Weighted cluster bounds for the Hubbard model on the triangular lattice at n = 4/3

Spin-½ electrons move on an infinite two-dimensional lattice. The bond vectors, in the lattice basis, are (1,0), (0,1), (1,1). Each site has six bonds.

  H = −Σ_bonds t T_ij + Σ_sites U d_i,

with T_ij = Σ_σ (c†_iσ c_jσ + h.c.), n_i = n_i↑ + n_i↓ and d_i = n_i↑ n_i↓. Here t = 1 and U = 6. There are n = 4/3 electrons per site, and e is the ground-state energy per site. How well do clusters of 2 to 8 sites, and stars, bound e from below?

Bounds are rounded outwards (lower ones down, upper ones up), and levels are rounded down unless marked “about”; a tiny safety margin can shift even round values. Unless stated otherwise, gaps and percentages come from the printed numbers.

Single bonds. Sharing each site's terms equally among its bonds writes H as a sum of two-site operators h.
  3 per cell: h = −T_12 + (d_1 + d_2). Its covalent and even ionic singlets form [[0, −2], [−2, 1]]. With N = 0 to 4 electrons the lowest levels are 0, −1, 0.5 − 0.5√17 ≥ −1.5616, 0 and 2.
A bond holds N = 8/3 on average, and the cheapest mixture has N = 2 and 3, with weights 1/3 and 2/3, so e ≥ 3 × [1/3 × (−1.5616) + 2/3 × (0)] = −1.5616.

Stars. Give each site its own terms, with μ = 5.5, and half of each of its bonds. Its neighbours then enter through a single orbital 2, with hopping ½√(Σt²).
  Σt² = 6 × 1², so h = −√1.5 T_12 + 6 d_1 − 5.5 n_1, with lowest levels 0, −2.75 − 0.25√145 ≥ −5.7604, −7.2483, −6.5 and −5 for N = 0 to 4.
So e ≥ −7.2483 + 5.5 × 4/3 ≥ 0.0850.

Upper bounds come from trial states. Uncorrelated sites, filled at random so as to minimize just the on-site terms, have energy 2. A Hartree–Fock state in a quadrupled cell (local spins up to 0.29, hardly any net spin) gives e ≤ 0.9711. Separate strips holding 5/6 of the bonds, in matrix-product states of bond dimension 50, give e ≤ 1.0246. A gap is the distance from a lower bound to 0.9711, relative to the energy 2 − 0.9711 = 1.0289 gained over the uncorrelated sites.

Anderson's clusters. Averaging a ground state over the lattice's symmetries keeps its energy and gives equivalent terms equal means. So if a cluster operator h has the same total coefficient, for each type of term, as one cell of H − μ Σ n_i, then e − (4/3)μ = ⟨h⟩, which is at least the lowest level λ of h over all sectors of particle number and Sᶻ. Each bound has its own best μ, and a cluster's means refer to a mixture of the lowest states of h with the right density. The table gives the lower bound on e when each total is shared equally, and when the shares are optimized. Sites are named by position, so 10 is the site at (1,0).
row | sites | shape | bonds | largest sector | equal weights | optimized | gap | seconds
(a) | 00 01 11 | triangle | 3 | 9 | −0.0001 | −0.0001 | 94% | <0.1
(b) | 00 01 10 11 | two triangles | 5 | 36 | 0.1206 | 0.2494 | 70% | 0.1
(c) | 00 01 02 11 12 | three triangles | 7 | 100 | 0.1885 | 0.3483 | 61% | 0.2
(d) | 00 01 02 11 12 22 | four triangles | 9 | 400 | 0.2951 | 0.3909 | 56% | 0.4
(e) | 00 01 10 11 12 21 | four triangles | 9 | 400 | 0.2665 | 0.4197 | 54% | 0.6
(f) | 00 01 10 11 12 21 22 | six triangles | 12 | 1225 | 0.4536 | 0.5449 | 41% | 1
(g) | 00 01 02 10 11 12 21 22 | seven triangles | 14 | 4900 | 0.4226 | 0.5541 | 41% | 13
With equal weights (g) loses to some smaller cluster. Optimized, (f) with 7 sites beats every equal-weight row.

Number the sites as listed, from 1. Row (b) has bonds 12 13 14 24 34. Its optimized weights, at μ = 7.83, round to
  h = −2.16(T_12 + T_13 + T_24 + T_34)/4 − 0.84 T_14 + 2.85(d_1 + d_4)/2 + 3.15(d_2 + d_3)/2 − 4.25(n_1 + n_4)/2 − 3.58(n_2 + n_3)/2.
With 0, 1, 2, … electrons the lowest levels are about 0.00, −3.61, −6.86, −8.49, −9.56, −10.191, −10.192, −10.05, −9.66. The proved minimum gives e ≥ −10.1918 + 7.83 × 4/3 = 0.2482. A separate certificate, not shown, has less rounded coefficients, and its own minimum over all particle numbers gives 0.2494.

Row (d) has bonds 12 14 23 24 25 35 45 46 56. Its optimized weights, at μ = 6.68, round to
  h = −1.48(T_12 + T_14 + T_23 + T_35 + T_46 + T_56)/6 − 1.52(T_24 + T_25 + T_45)/3 + 0.64(d_1 + d_3 + d_6)/3 + 5.36(d_2 + d_4 + d_5)/3 − 0.82(n_1 + n_3 + n_6)/3 − 5.86(n_2 + n_4 + n_5)/3.
The levels are about 0.00, −3.05, −5.72, −6.84, −7.60, −8.03, −8.46, −8.515, −8.516, −8.40, −8.28, −7.82, −7.36. The proved minimum gives e ≥ −8.5157 + 6.68 × 4/3 ≥ 0.3909.

Row (e) has bonds 12 13 14 24 25 34 36 45 46. Its optimized weights, at μ = 6.88, round to
  h = −0.6(T_12 + T_13)/2 − 0.57 T_14 − 0.98(T_24 + T_34)/2 − 0.39(T_25 + T_36)/2 − 0.46(T_45 + T_46)/2 + 1.19 d_1 + 1.63(d_2 + d_3)/2 + 2.36 d_4 + 0.82(d_5 + d_6)/2 − 1.35 n_1 − 1.99(n_2 + n_3)/2 − 2.62 n_4 − 0.92(n_5 + n_6)/2.
The levels are about 0.00, −3.18, −5.56, −6.55, −7.35, −8.06, −8.47, −8.716, −8.757, −8.729, −8.60, −8.29, −7.76. The proved minimum gives e ≥ −8.7566 + 6.88 × 4/3 ≥ 0.4167. A separate certificate with less rounded coefficients gives 0.4197.

Row (f) has bonds 12 13 14 24 25 34 36 45 46 47 57 67. In its certificate, at μ = 6.81, h is the sum over rows of the coefficient times the average of the operators.
operators | equal share | mean at equal shares (uncertified) | optimized coefficient, rounded
T_ij, total −3:
  T_12, T_13, T_25, T_36, T_57, T_67 | 1/2 | 0.77 | −1.09
  T_14, T_24, T_34, T_45, T_46, T_47 | 1/2 | 0.37 | −1.91
d_i, total 6:
  d_1, d_2, d_3, d_5, d_6, d_7 | 6/7 | 0.37 | 3.52
  d_4 | 1/7 | 0.29 | 2.48
n_i, total −6.81:
  n_1, n_2, n_3, n_5, n_6, n_7 | 6/7 | 1.34 | −4.13
  n_4 | 1/7 | 1.28 | −2.68
The levels are about 0.00, −2.99, −4.80, −5.64, −6.48, −7.18, −7.86, −8.15, −8.41, −8.535, −8.536, −8.523, −8.34, −8.08, −7.62. The proved minimum gives e ≥ −8.5356 + 6.81 × 4/3 = 0.5444. A separate certificate with less rounded coefficients gives 0.5449. Equal weights let ⟨T_12⟩ exceed ⟨T_14⟩ by 0.40, and the optimum brings both to about 0.55.

Reweighting (f) gains 0.0913, or 18% of its gap at equal weights. By the unrounded bounds of separate runs, reweighting only T_ij gives 30% of that gain, only d_i gives 9% and only n_i gives 4%. Reweighting all but T_ij gives 17%, all but d_i gives 67% and all but n_i gives 51%.

The gap 0.4262 of (f) splits among the terms of H by the difference of their uncertified means:
term | coefficient per site | mean in the bound | in the best trial state | part of the gap
T_ij | −3 | 0.5467 | 0.3974 | 0.448
d_i | 6 | 0.3642 | 0.3605 | −0.022

Result: 0.5541 ≤ e ≤ 0.9711, a gap of 41%. The lower bound comes from row (g), by a separate certificate that is not shown.